Cutting an 11-site piece of the triangular lattice into fragments: lower bounds in the Hubbard model

The sites, with one orbital each, lie on a triangular grid:

 1   2           3
   4       5   6
 7   8   9  10
  11

The 15 nearest-neighbour bonds are 1–2, 5–6, 7–8–9–10, 1–4, 2–4, 3–6, 4–7, 4–8, 5–9, 5–10, 6–10, 7–11 and 8–11. The Hamiltonian is H = −t Σ hᵢⱼ + U Σ nᵢ↑nᵢ↓, where hᵢⱼ = Σσ (c†ᵢσ cⱼσ + h.c.) hops along a bond. Here t = 1 and U = 3, so energies are in units of t.

We bound E₀, the lowest energy of this finite lattice model with 11 electrons, using interacting pieces of at most five sites.

Bounds are rounded outwards (lower ones down, upper ones up), unless marked “about”. Gaps and percentages come from the printed numbers.

From above, the best determinant found gives −6.971 and a Lanczos vector of spin 1/2 over 213,444 determinants gives E₀ ≤ −8.015, with a hopping energy of −12.7. For a lower bound, put xᵢ = nᵢ − 1 and qᵢ = xᵢ²/2. Since Σxᵢ = 0, the on-site terms equal 3Σqᵢ, and any multiple μΣxᵢ can be subtracted. If H is cut into pieces, E₀ is at least the sum of their lowest eigenvalues, each taken over all electron numbers N and spins S (Anderson's bound).

Start with the bonds. Each term is shared equally among those of the 15 pieces that contain it. Here μ = 0. Like pieces share a row.

piece | how many | N, S | energy ≥
−h₁₂ + (3/2)(q₁ + q₂) | 1 | 2, 0 | −1.3861
−h₁₄ + (3/2)q₁ + (3/4)q₄ | 3 | 2, 0 | −1.5151
−h₃₆ + 3q₃ + q₆ | 1 | 2, 0 | −1.2361
−h₄₇ + (3/4)q₄ + q₇ | 3 | 2, 0 | −1.6098
−h₄₈ + (3/4)(q₄ + q₈) | 1 | 2, 0 | −1.6599
−h₅₆ + q₅ + q₆ | 5 | 2, 0 | −1.5616
−h₇,₁₁ + q₇ + (3/2)q₁₁ | 1 | 2, 0 | −1.4704

So E₀ ≥ −1.3861 − 3×1.5151 − 1.2361 − 3×1.6098 − 1.6599 − 5×1.5616 − 1.4704 = −22.9352. The pieces' ground states disagree: ⟨q₆⟩ is 0.138 in {3, 6} but 0.189 in {6, 10} (the symmetry-averaged trial state has 0.146). Moving a little of a term to the piece where it contributes the higher energy raises the sum.

The next table tunes the shares, then adds a free-electron piece that spans the whole graph (its minimum is −Σ|one-electron levels|), and then lets overlapping pieces trade terms Sᵢ·Sⱼ, xᵢxⱼ and longer hops that cancel in the sum. Each entry has its own tuned μ. A piece that lies inside a larger one is dropped. A linking piece is a bond that those rings miss, with its neighbours if that makes at most six.

pieces | how many | sites in each | equal | tuned | free piece | trades | gap/hopping energy | seconds
bonds | 15 | 2 | −22.94 | −22.87 | −12.54 | −12.54 | 36% | 1.9
stars (a site and its neighbours) | 5 | 4–5 | −9.85 | −8.87 | −8.87 | −8.67 | 5.2% | 2.9
connected triples | 20 | 3 | −14.38 | −11.29 | −10.25 | −10.16 | 17% | 3.6
connected sets of four | 27 | 4 | −14.36 | −9.12 | −9.10 | −8.81 | 6.3% | 7.3
fused triangles (joined in pairs where they share a bond) with linking pieces | 5 | 2–4 | −10.43 | −9.68 | −9.33 | −9.24 | 9.6% | 0.7

For the stars, the three steps remove 53%, 0% and 11% of the equal shares' gap. Without the free piece, the tuned bonds do worse than simply dropping U, which gives about −14.68.

Here is a whole certificate on the stars, with the shares from the column “tuned” rounded. Here μ = 0.58. A piece's slack is its mean in the trial state less its bound.

piece | copies | N, S | energy ≥ | slack
−(h₁₂ + h₁₄ + h₂₄) − 0.15h₄₇ − 0.1h₄₈ + 0.01h₇₈ + 3(q₁ + q₂) + 1.82q₄ + 0.05q₇ + 0.01q₈ − 0.58(x₁ + x₂) − 0.38x₄ + 0.03x₇ | 1 | 6, 1 | −1.807 | 0.100
−h₃₆ − 0.51(h₅₆ + h₆,₁₀) − 0.05h₅,₁₀ + 3q₃ + 0.21(q₅ + q₁₀) + 2.78q₆ − 0.58x₃ + 0.04(x₅ + x₁₀) − 0.61x₆ | 1 | 4, 0 | −1.469 | 0.075
−0.85h₄₇ − 0.9h₄₈ − 1.01h₇₈ − (h₇,₁₁ + h₈,₁₁) − 0.64h₈₉ + 1.18q₄ + 2.95q₇ + 2.67q₈ + 0.47q₉ + 3q₁₁ − 0.2x₄ − 0.61x₇ − 0.69x₈ + 0.04x₉ − 0.58x₁₁ | 1 | 6, 0 | −3.133 | 0.217
−0.49(h₅₆ + h₆,₁₀) − 0.7(h₅₉ + h₉,₁₀) − 0.87h₅,₁₀ + 2.61(q₅ + q₁₀) + 0.22q₆ + 0.93q₉ − 0.6(x₅ + x₁₀) + 0.03x₆ − 0.28x₉ | 1 | 4, 0 | −1.733 | 0.317
−0.3(h₅₉ + h₉,₁₀) − 0.08h₅,₁₀ − 0.36h₈₉ + 0.18(q₅ + q₁₀) + 0.32q₈ + 1.6q₉ − 0.02(x₅ + x₁₀) + 0.11x₈ − 0.34x₉ | 1 | 4, 1 | −0.736 | 0.153

So E₀ ≥ −1.807 − 1.469 − 3.133 − 1.733 − 0.736 = −8.878. The slacks add up to 0.862, which is this certificate's gap up to rounding, and 37% of that lies in the piece on {5, 6, 9, 10}. The best entry in the table of all the cuts gives −8.67 ≤ E₀ ≤ −8.015.